Antiferromagnetic spin-1 bosons on the chain of fused hexagons at filling 1

Each site of the infinite chain of fused hexagons (two legs ABAB…, with rungs between the A sites) holds any number of spin-1 bosons, with Cartesian components a, b, c, total number n and total spin S. An A site (1/2 of all) has 2 leg bonds and 1 rung bond, and a B site has 2 leg bonds.
H = −Σ_leg K_ij − Σ_rung K_ij + Σ u_i, with K_ij = a_i†a_j + b_i†b_j + c_i†c_j + h.c. and u = 3n(n − 1) + 0.3(S² − 2n).
Bound e, the lowest energy per site at mean density ⟨n⟩ = 1.

Bounds and percentage ranges are rounded outwards (lower ends down, upper ends up). Gaps and other percentages come from the printed numbers.

Anderson's bound writes H as a sum of overlapping cluster Hamiltonians h, each at least its lowest level. A chemical potential handles the density: replacing u by v = u − 2n shifts e by −2. Each h conserves N = Σ n, so small N can be diagonalized (levels at or near the minimum are rounded down, to certified floors). For the tail of large N, h is bounded by a sum of one-site floors, since ±K_ij ≤ n_i + n_j, and S² ≥ 0 gives u ≥ −3.6n + 3n².
A leg bond, from A to B, has h = −K₁₂ + (1/3)v₁ + ½v₂. For N = 0…4 the lowest levels are 0, −1.847, −2.9032, −2.661, −1.489. For whole n the floor is n² − (43/15)n ≥ 3n − 8.6 on A and 1.5n² − 3.8n ≥ 3n − 7.6 on B, so h ≥ 3N − 16.2, which is at least −1.2 from N = 5 on.
A rung bond has h = −K₁₂ + (1/3)(v₁ + v₂). For N = 0…4 the lowest levels are 0, −1.667, −2.6874, −2.639, −1.808. For whole n the floor is n² − (43/15)n ≥ 2n − 86/15 on each end, so h ≥ 2N − 172/15, which is at least −1.4667 from N = 5 on.
So e ≥ 2 − 2.9032 + 1/4 × (−2.6874) ≥ −1.576.

Trial states bound e from above. The best Gutzwiller product of one-site states that was found has probabilities P(0), P(1), … ≈ 0.176, 0.625, 0.187, 0.012, <0.001, … with a condensate amplitude of 0.90 on A, and 0.179, 0.684, 0.132, 0.005, <0.001, … with a condensate amplitude of 0.81 on B. From its unrounded amplitudes, on-site energy 1.0738 and hopping −1.8615 give e ≤ −0.787. Products of clusters of 2 sites, holding 1/2 of the leg bonds, give −0.836. Matrix-product states of bond dimension 2, 4 and 8 give −0.871, −0.921 and −0.938.

In the table, a cluster's bonds first have equal weights within a class, each with its share of its ends. Then each u, n and bond gets its own weight. The chemical potential is optimized for every entry. Sectors up to the listed N (lower for a row's smaller clusters) are certified one by one, on symmetric states, which hold the lowest level by Perron–Frobenius. A star is all the bonds at one site. An asterisk means that the tail's floor is reached, so a higher N could do better. Gaps from the reweighted bounds to −0.938 are relative to T = 1.89, the size of the hopping energy in the matrix-product state.
clusters | sites | N ≤ | states in the largest sector | e ≥ (equal) | e ≥ (reweighted) | gap | seconds
bonds | 2, 2 | 11 | 4368 | −1.575 | −1.574 | 34% | 0.6
pairs of adjacent bonds of one class + rung bonds | 3, 3, 2 | 8 | 6582 | −1.331 | −1.309 | 20% | 1
stars | 4, 3 | 10 | 181974 | −1.209 | −1.167* | 12% | 44

For the stars, leaving the weights of n, of u or of the bonds unoptimized gives −1.191, −1.206 or −1.189. With all weights free, also making equivalent sites agree on every P(n) up to n = 4 gives −1.165. Thus −1.165 ≤ e ≤ −0.938, and the Gutzwiller bound is too high by 7.9% to 20% of T.

With the hopping scaled by s, using reweighted pairs of adjacent bonds of one class + rung bonds:
s | e ≥ | Gutzwiller e ≤
1/4 | −0.097 | 0.000
1/2 | −0.387 | −0.050
3/4 | −0.811 | −0.357
5/4 | −1.847 | −1.277
3/2 | −2.411 | −1.801
2 | −3.584 | −2.913
As e is concave in s, the true hopping energy at s = 1 is at least (−3.584 + 0.938)/1 = −2.646 and at most (−0.938 + 0.097)/0.75 < −1.121.